Energy bounds for the spin-½ XX chain with bonds from the substitution A → AAB, B → AA

An infinite chain has spins Sₙ of length ½ (ħ = 1). A bond of type A adds SˣₙSˣₙ₊₁ + SʸₙSʸₙ₊₁ to H, and one of type B adds 0.25 (SˣₙSˣₙ₊₁ + SʸₙSʸₙ₊₁). The letters are those of the infinite word that A → AAB, B → AA generates. Bound the ground-state energy per site, e.

Bounds are rounded outwards (lower ones down, upper ones up). Gaps come from the printed bounds.

The word begins AABAABAAAABAABAAAABAABAA. The letter counts transform by [[2, 2], [1, 0]], with leading eigenvalue 1 + √3, so A and B have frequencies −1 + √3 and 2 − √3. Counting longer words in the substituted ones gives theirs likewise. Share each term equally among the windows of three spins that hold it. H is the sum of the windows' operators, so e is at least the mean of their lowest levels.

bonds | frequency | operator | lowest level
AA | −3 + 2√3 | 0.5 (Sˣ₁Sˣ₂ + Sʸ₁Sʸ₂) + 0.5 (Sˣ₂Sˣ₃ + Sʸ₂Sʸ₃) | −√2/4 ≈ −0.35355
AB | 2 − √3 | 0.5 (Sˣ₁Sˣ₂ + Sʸ₁Sʸ₂) + 0.125 (Sˣ₂Sˣ₃ + Sʸ₂Sʸ₃) | −√17/16 ≈ −0.25769
BA | 2 − √3 | 0.125 (Sˣ₁Sˣ₂ + Sʸ₁Sʸ₂) + 0.5 (Sˣ₂Sˣ₃ + Sʸ₂Sʸ₃) | −√17/16 ≈ −0.25769

So e ≥ −0.3022.

On four spins equal shares give −0.3061. Shares may depend on the word, if they still add up along the chain. These optimized and rounded ones do better:

bonds | frequency | operator | lowest level
AAA | −5 + 3√3 | 0.3 (Sˣ₁Sˣ₂ + Sʸ₁Sʸ₂) + 0.4 (Sˣ₂Sˣ₃ + Sʸ₂Sʸ₃) + 0.3 (Sˣ₃Sˣ₄ + Sʸ₃Sʸ₄) | −√13/10 ≈ −0.3606
AAB | 2 − √3 | 0.3 (Sˣ₁Sˣ₂ + Sʸ₁Sʸ₂) + 0.6 (Sˣ₂Sˣ₃ + Sʸ₂Sʸ₃) + 0.05 (Sˣ₃Sˣ₄ + Sʸ₃Sʸ₄) | −√193/40 ≈ −0.3473
ABA | 2 − √3 | 0.1 (Sˣ₁Sˣ₂ + Sʸ₁Sʸ₂) + 0.15 (Sˣ₂Sˣ₃ + Sʸ₂Sʸ₃) + 0.1 (Sˣ₃Sˣ₄ + Sʸ₃Sʸ₄) | −0.125
BAA | 2 − √3 | 0.05 (Sˣ₁Sˣ₂ + Sʸ₁Sʸ₂) + 0.6 (Sˣ₂Sˣ₃ + Sʸ₂Sʸ₃) + 0.3 (Sˣ₃Sˣ₄ + Sʸ₃Sʸ₄) | −√193/40 ≈ −0.3473

So e ≥ −0.2904.

On five spins equal shares give −0.2884. These optimized and rounded ones do better:

bonds | frequency | operator | lowest level
AAAA | (−5 + 3√3)/2 | 0.2 (Sˣ₁Sˣ₂ + Sʸ₁Sʸ₂) + 0.3 (Sˣ₂Sˣ₃ + Sʸ₂Sʸ₃) + 0.3 (Sˣ₃Sˣ₄ + Sʸ₃Sʸ₄) + 0.2 (Sˣ₄Sˣ₅ + Sʸ₄Sʸ₅) | −(2 + √22)/20 ≈ −0.3345
AAAB | (−5 + 3√3)/2 | 0.2 (Sˣ₁Sˣ₂ + Sʸ₁Sʸ₂) + 0.5 (Sˣ₂Sˣ₃ + Sʸ₂Sʸ₃) + 0.8 (Sˣ₃Sˣ₄ + Sʸ₃Sʸ₄) + 0.15 (Sˣ₄Sˣ₅ + Sʸ₄Sʸ₅) | −0.5725
AABA | 2 − √3 | 0 | 0
ABAA | 2 − √3 | 0 | 0
BAAA | (−5 + 3√3)/2 | 0.1 (Sˣ₁Sˣ₂ + Sʸ₁Sʸ₂) + 0.8 (Sˣ₂Sˣ₃ + Sʸ₂Sʸ₃) + 0.5 (Sˣ₃Sˣ₄ + Sʸ₃Sʸ₄) + 0.2 (Sˣ₄Sˣ₅ + Sʸ₄Sʸ₅) | −0.5652
BAAB | (9 − 5√3)/2 | 0.1 (Sˣ₁Sˣ₂ + Sʸ₁Sʸ₂) + Sˣ₂Sˣ₃ + Sʸ₂Sʸ₃ + Sˣ₃Sˣ₄ + Sʸ₃Sʸ₄ + 0.15 (Sˣ₄Sˣ₅ + Sʸ₄Sʸ₅) | −0.7737

So e ≥ −0.2759.

From above, cut the chain into blocks in symmetrized ground states, so that cut bonds average to zero. For example, open blocks have ground energies −0.500 for A, −0.125 for B, −1.118 for AAA, −0.800 for AAB and −1.008 for ABA. Optimized cuts give e ≤ −0.199 for blocks of up to 2 spins, −0.238 for 4, −0.256 for 6, −0.2623 for 8, −0.2623 for 10, −0.2623 for 12 and −0.2631 for 14. With up to six, the main blocks are AAAA (49% of the spins), AA (29%) and AABAA (22%). After 7 substitutions A and B become blocks of 1224 and 896 spins that tile the chain with the frequencies of A and B. On them, matrix-product states of bond dimension 16 have energies of at most −324.76 and −237.61, so the mean energy over the mean length gives e ≤ −0.26529.

In the optimized lower bounds below, each window may pass to the next any operator on their common spins, which can beat the shares printed above. A gap is the distance to −0.26529, as a fraction of |e| ≈ 0.26529.

spins | words | equal shares | gap | optimized | gap | time
3 | 3 | −0.3022 | 14% | −0.3022 | 14% | 0.1 s
4 | 4 | −0.3061 | 15% | −0.290 | 9.3% | 0.2 s
5 | 6 | −0.2884 | 8.7% | −0.2755 | 3.8% | 0.6 s
6 | 7 | −0.290 | 9.3% | −0.2713 | 2.3% | 1 s
7 | 8 | −0.282 | 6.3% | −0.2689 | 1.4% | 12 s

Hence −0.2689 ≤ e ≤ −0.26529. The lower bound comes from the optimized windows of seven spins in this table, by a separate certificate that is not printed.